A particle in a polyiamond of 17 triangles

·· ·· ·· ·· ·· ▲A ·· ··
·· ·· ·· ▼B ▲C ▼D ▲E ▼F
▼G ▲H ▼I ▲J ▼K ▲L ▼M ▲N
·· ·· ·· ▼O ▲P ▼Q ·· ··

These equilateral triangles of side 1 are joined along their common edges. Bound the lowest eigenvalue λ₁ of the continuum −∇² with hard walls. How fast do the bounds converge?

Bounds are rounded outwards (lower ones down, upper ones up), and the tabulated levels μ are rounded down. Gaps and errors come from the printed numbers.

The area is 17√3/4, so Faber–Krahn gives λ₁ ≥ 2.468. Along the three lattice directions, chord lengths ℓ are at most (4, 3, 3) in K, L and M; (3, 3, 3) in C, D and E; (4, 3, 2) in J. Each chord costs at least π²/ℓ², |∇ψ|² is 2/3 of the three squared derivatives' sum, and no triangle, listed or not, has a smaller Σ1/ℓ² than the first, so λ₁ ≥ (2π²/3)(1/16 + 1/9 + 1/9) ≥ 1.873.

Crouzeix–Raviart functions are linear on each triangle and match only at edge midpoints. Their lowest level μ obeys μu = 16u − 4s, where s sums u over the other edges of an edge's two triangles. By Collatz–Wielandt, the largest s/u for any positive u on the 18 inner edges bounds μ from below:

edge | u | s | s/u ≤
AD | 40 | 69 + 64 = 133 | 3.325
BC | 45 | 69 + 81 = 150 | 3.334
CD | 69 | 40 + 45 + 81 + 64 = 230 | 3.334
CK | 81 | 45 + 69 + 72 + 84 = 270 | 3.334
DE | 64 | 40 + 69 + 39 + 66 = 214 | 3.344
EF | 39 | 64 + 66 = 130 | 3.334
EM | 66 | 64 + 39 + 74 + 42 = 219 | 3.319
GH | 4 | 13 | 3.250
HI | 13 | 4 + 37 = 41 | 3.154
IJ | 37 | 13 + 72 + 38 = 123 | 3.325
JK | 72 | 81 + 37 + 38 + 84 = 240 | 3.334
JO | 38 | 37 + 72 + 18 = 127 | 3.343
KL | 84 | 81 + 72 + 74 + 54 = 281 | 3.346
LM | 74 | 66 + 84 + 54 + 42 = 246 | 3.325
LQ | 54 | 84 + 74 + 22 = 180 | 3.334
MN | 42 | 66 + 74 = 140 | 3.334
OP | 18 | 38 + 22 = 60 | 3.334
PQ | 22 | 54 + 18 = 72 | 3.273

So μ ≥ 16 − 4×281/84 = 55/21, from KL. Liu's bound 1/λ₁ ≤ 1/μ + (0.1893h)² allows for what such functions miss on triangles of side h. With h = 1 it gives λ₁ ≥ 2.394. From above, take a continuous piecewise linear ψ with these values on the lattice with h = 1/2, where dots lie on the wall:

                         ·
                       ·   ·
             ·   ·   ·   5   ·   ·   ·
               ·   6  12  11   5   ·
 ·   ·   ·   ·   ·  15  18  12   ·
   ·   0   1   5  13  19  14   6   ·
     ·   ·   ·   9  15  12   ·   ·   ·
               ·   7   7   ·
                 ·   ·   ·

With Σψ² = 2380 and Σψψ′ = 5476 over neighbouring pairs, λ₁ ≤ 32(7140 − 5476)/(7140 + 5476) ≤ 4.221. On finer meshes, the same two methods give:

h | edges | μ | lower | upper | gap/upper | time
1/2 | 87 | 3.290 | 3.195 | 4.211 | 24% | 8 ms
1/4 | 378 | 3.516787 | 3.4893 | 3.8289 | 8.9% | 20 ms
1/8 | 1572 | 3.600649 | 3.5934 | 3.7135 | 3.2% | 30 ms
1/16 | 6408 | 3.63222 | 3.63037 | 3.67472 | 1.2% | 0.3 s (also bounding λ₂ to λ₅)

Given λ₂ ≥ 7.18 from the last mesh, Lehmann–Goerisch with 2157 quartic functions narrows this to 3.65223 ≤ λ₁ ≤ 3.65242.

Against λ₁ ≈ 3.65233, halving h divides the lower bound's error by 2.81, 2.77 and 2.68 in turn, and the upper bound's by 3.16, 2.89 and 2.73. The widest corner is 300°, where ψ grows as r^(3/5), so the factor should tend to 2^(6/5) = 2.30 rather than 4.